Bounds on ground-state correlations in the spinless t–V model on a chain with four-rings and four sites per cell at n = 1/2

Spinless fermions move on an infinite one-dimensional lattice with sites A, B, C and D in each cell. Each cell's bonds, with the far end's cell offset in brackets, are of four types:
  α: A–D, C–D
  β: B–D
  γ: A–B(1), B–C(1)
  δ: B–B(1)
Coordination numbers are 2 for A and C, 5 for B, and 3 for D.

  H = Σ_bonds [−t T_ij + V q_i q_j],

with T_ij = c†_i c_j + h.c. and q_i = n_i − ½. Here t = 1 and V = −0.5. There are n = 1/2 fermions per site, or 2 per cell, and e is the ground-state energy per site. What can be proved about ⟨q(A0) q(B1)⟩ and ⟨T(A0,D0)⟩ and about other local means, in any ground state averaged over the translations and point symmetries of H? Sites are named by position, so B1 is site B of cell 1.

Bounds and proved ranges are rounded outwards (lower ends down, upper ends up). Percentages and ratios come from the printed numbers.

Averaging also over the particle–hole symmetry changes none of the means bounded here. The state's expectation values (moments) have the given density, and obey four more kinds of constraint. Minimizing and maximizing a mean over all symmetric moments that do so is a semidefinite program, whose dual certifies the range.

Positivity: ⟨O†O⟩ ≥ 0 for every O on one bond, and for all linear combinations of the following. Operators are taken from windows: those of radius 0 to 4, counted in bonds, around the site D0 hold 1, 4, 8, 14 and 22 sites. The largest supplies c_i. That of radius 3 supplies n_i; c†_i c_j; c_i c_j; q_i c_j. Here a pair i, j is a bond. Adjoints are included. Positivity is also imposed for all O on the sites A0 B0 D0 B1 C1 D1. These involve 400 moments and give e ≥ −0.6824.

Energy: a ground state lies below every trial state. Uncorrelated sites, filled at random, have energy 0. A Hartree–Fock state with about equal densities on equivalent sites gives e ≤ −0.6649. Matrix-product states of bond dimension 16, 40 and 100 give e ≤ −0.6640, −0.6683 and −0.6692. So the moments' energy is held below −0.6692.

Stationarity: ⟨[H, O]⟩ = 0 for every number-conserving O. A search among O of low degree gave twelve independent equations with no new moments, raising the bound to −0.6819.

Stability: the state is a ground state of H − μN for some chemical potential μ, so ⟨O†[H − μN, O]⟩ ≥ 0. This is imposed for linear combinations of one-site operators from the window of radius 3. Particle–hole symmetry allows μ = 0, so they may add or remove particles. For Hermitian O it is the sum rule ⟨[O, [H, O]]⟩ ≥ 0:
  O = q(A0) gives ⟨T(A0,D0)⟩ + ⟨T(A0,B1)⟩ ≥ 0.

The table has the proved ranges as constraints are added, and then as some are weakened again.
constraints | ⟨q(A0) q(B1)⟩ | ⟨T(A0,D0)⟩ | seconds
single bonds and energy | −0.250 to 0.250 | −0.430 to 1.000 | <0.1
positivity and energy | −0.098 to 0.013 | 0.490 to 0.672 | 0.9
+ stationarity | −0.094 to 0.001 | 0.519 to 0.648 | 0.9
+ stability | −0.092 to 0.001 | 0.519 to 0.648 | 0.9
no energy ceiling | −0.111 to 0.059 | 0.410 to 0.668 | 0.8
no energy ceiling and no stability | −0.250 to 0.250 | −0.705 to 0.703 | 0.7
For ⟨q(A0) q(B1)⟩, stationarity narrows the range by 14%, and stability then narrows it by 2.1%. With no ceiling it is 1.8 times as wide, and there stability cuts 66% of the range. For ⟨T(A0,D0)⟩, stationarity narrows the range by 29%. With no ceiling it is 2.0 times as wide, and there stability cuts 82% of the range.

With all constraints, the proved ranges are these, beside uncertified values.
mean | bonds apart | proved range | best trial state | mean field
⟨T(A0,D0)⟩ | 1 | 0.519 to 0.648 | 0.587 | 0.594
⟨T(A0,B1)⟩ | 1 | 0.450 to 0.585 | 0.534 | 0.538
⟨T(B0,D0)⟩ | 1 | 0.194 to 0.418 | 0.318 | 0.312
⟨T(B0,B1)⟩ | 1 | 0.162 to 0.380 | 0.263 | 0.266
⟨q(A0) q(B1)⟩ | 1 | −0.092 to 0.001 | −0.060 | −0.072
⟨q(B0) q(B1)⟩ | 1 | −0.057 to 0.053 | −0.008 | −0.018
⟨q(B0) q(D0)⟩ | 1 | −0.062 to 0.046 | −0.015 | −0.024
⟨q(A0) q(D0)⟩ | 1 | −0.112 to −0.025 | −0.074 | −0.088
⟨q(A0) q(C0)⟩ | 2 | −0.112 to 0.088 | −0.010 | 0.000
⟨q(A0) q(C2)⟩ | 2 | −0.115 to 0.103 | −0.008 | 0.000
⟨q(A0) q(B2)⟩ | 2 | −0.088 to 0.083 | −0.003 | 0.000
⟨q(A0) q(B0)⟩ | 2 | −0.074 to 0.054 | −0.008 | 0.000
⟨q(B0) q(B2)⟩ | 2 | −0.094 to 0.092 | −0.002 | 0.000
⟨q(A0) q(D1)⟩ | 2 | −0.074 to 0.065 | −0.004 | 0.000
⟨q(B0) q(D1)⟩ | 2 | −0.061 to 0.026 | −0.009 | 0.000

The ranges prove, for instance, ⟨T(A0,D0)⟩ > ⟨T(B0,D0)⟩, ⟨T(A0,D0)⟩ > ⟨T(B0,B1)⟩, ⟨T(A0,B1)⟩ > ⟨T(B0,D0)⟩ and ⟨T(A0,B1)⟩ > ⟨T(B0,B1)⟩. They exclude none of the mean-field values. The energy itself is known to 1.9% of the 0.6692 gained over the uncorrelated sites: −0.6819 ≤ e ≤ −0.6692.